Temple's inequality by Wick ordering in two dimensions

(a) A particle in two dimensions has H = −∇² + V with V = 2x⁴ + x³y/4 + 2y⁴ + x² + y² (ħ²/2m = 1). E₀ is its lowest energy. Enclose E₀ from the mean and variance of H in a Gaussian.
(b) As in (a), with V = 2x⁴ + x³y/4 + 2y⁴ + 4x² + y².

Bounds are rounded outwards (lower ones down, upper ones up), and energy variances are rounded up. Gaps and percentages come from the rounded numbers as printed.

(a) The ground state is unchanged by every reversal of coordinates that keeps V; let E₁ be the next such level. With V₀ = 4x² + 4y²,
  V − V₀ = 2(x² + xy/16 − y²/8 − 3/4)² + (63/32)(xy/126 + y² − 6/7)² + (31/63)(xy + 27/124)² − 1287/496
V₀'s first such excited state is the one that grows as x² times its Gaussian, at 2 + 2 + 4 + 4 = 12, so E₁ ≥ 12 − 1287/496 > 47/5 = ρ. If E₁ ≥ ρ, then (H − E₀)(H − ρ) ≥ 0, so a state of mean energy η < ρ and variance σ² gives Temple's bounds η − σ²/(ρ − η) ≤ E₀ ≤ η.

If a Gaussian φ² gives x the variance α, the Wick powers :x²: = x² − α, :x³: = x³ − 3αx and :x⁴: = x⁴ − 6αx² + 3α² are orthogonal, with ⟨(:xⁿ:)²⟩ = n!αⁿ. Mixed powers are their products. In them, the constant term of Hφ/φ is η and the rest gives σ².

Take φ = e^(−x² − y²), with variances (1/4, 1/4). Then
  Hφ/φ = 2x⁴ + x³y/4 + 2y⁴ − 3x² − 3y² + 4
    = 2:x⁴: + (1/4):x³y: + 2:y⁴: + (3/16):xy: + 13/4
  σ² = 2²(3/32) + (1/4)²(3/128) + 2²(3/32) + (3/16)²(1/16) ≤ 0.754
with 50% of that from :x⁴:. So η = 13/4 and E₀ ≥ 13/4 − 0.754/(47/5 − 13/4) = 38467/12300 > 3.127.

So 3.127 ≤ E₀ ≤ 3.250, a gap of 3.8% of the zero-point energy. Numerically (uncertified) E₀ ≈ 3.2148. On the same scale the lower bound misses it by 2.7%, and the upper by 1.1%.

(b) With V₀ = 4x² + 4y²,
  V − V₀ = 2(x² + xy/16 − y²/4)² + (15/8)(xy/60 + y² − 4/5)² + (119/120)(xy + 3/119)² − 1143/952
V₀'s first such excited state is the one that grows as x² times its Gaussian, at 2 + 2 + 4 + 4 = 12, so E₁ ≥ 12 − 1143/952 > 107/10 = ρ.

Take φ = e^(−3x²/2 − y²), with variances (1/6, 1/4). Then
  Hφ/φ = 2x⁴ + x³y/4 + 2y⁴ − 5x² − 3y² + 5
    = 2:x⁴: + (1/4):x³y: + 2:y⁴: − 3:x²: + (1/8):xy: + 95/24
  σ² = 2²(1/54) + (1/4)²(1/144) + 2²(3/32) + 3²(1/18) + (1/8)²(1/24) ≤ 0.951
with 53% of that from :x²:. So η = 95/24 and E₀ ≥ 95/24 − 0.951/(107/10 − 95/24) > 3.817.

Take φ = e^(−5x²/4 − y²), with variances (1/5, 1/4). Then
  Hφ/φ = 2x⁴ + x³y/4 + 2y⁴ − 9x²/4 − 3y² + 9/2
    = 2:x⁴: + (1/4):x³y: + 2:y⁴: + (3/20):x²: + (3/20):xy: + 783/200
  σ² = 2²(24/625) + (1/4)²(3/250) + 2²(3/32) + (3/20)²(2/25) + (3/20)²(1/20) ≤ 0.533
with 70% of that from :y⁴:. So η = 783/200 and E₀ ≥ 783/200 − 0.533/(107/10 − 783/200) > 3.836.

So 3.836 ≤ E₀ ≤ 3.915, a gap of 2.0% of the zero-point energy. Numerically (uncertified) E₀ ≈ 3.8912. On the same scale the lower bounds 3.817 and 3.836 miss it by 1.9% and 1.4%, and the upper bounds 3.959 and 3.915 by 1.7% and 0.61%.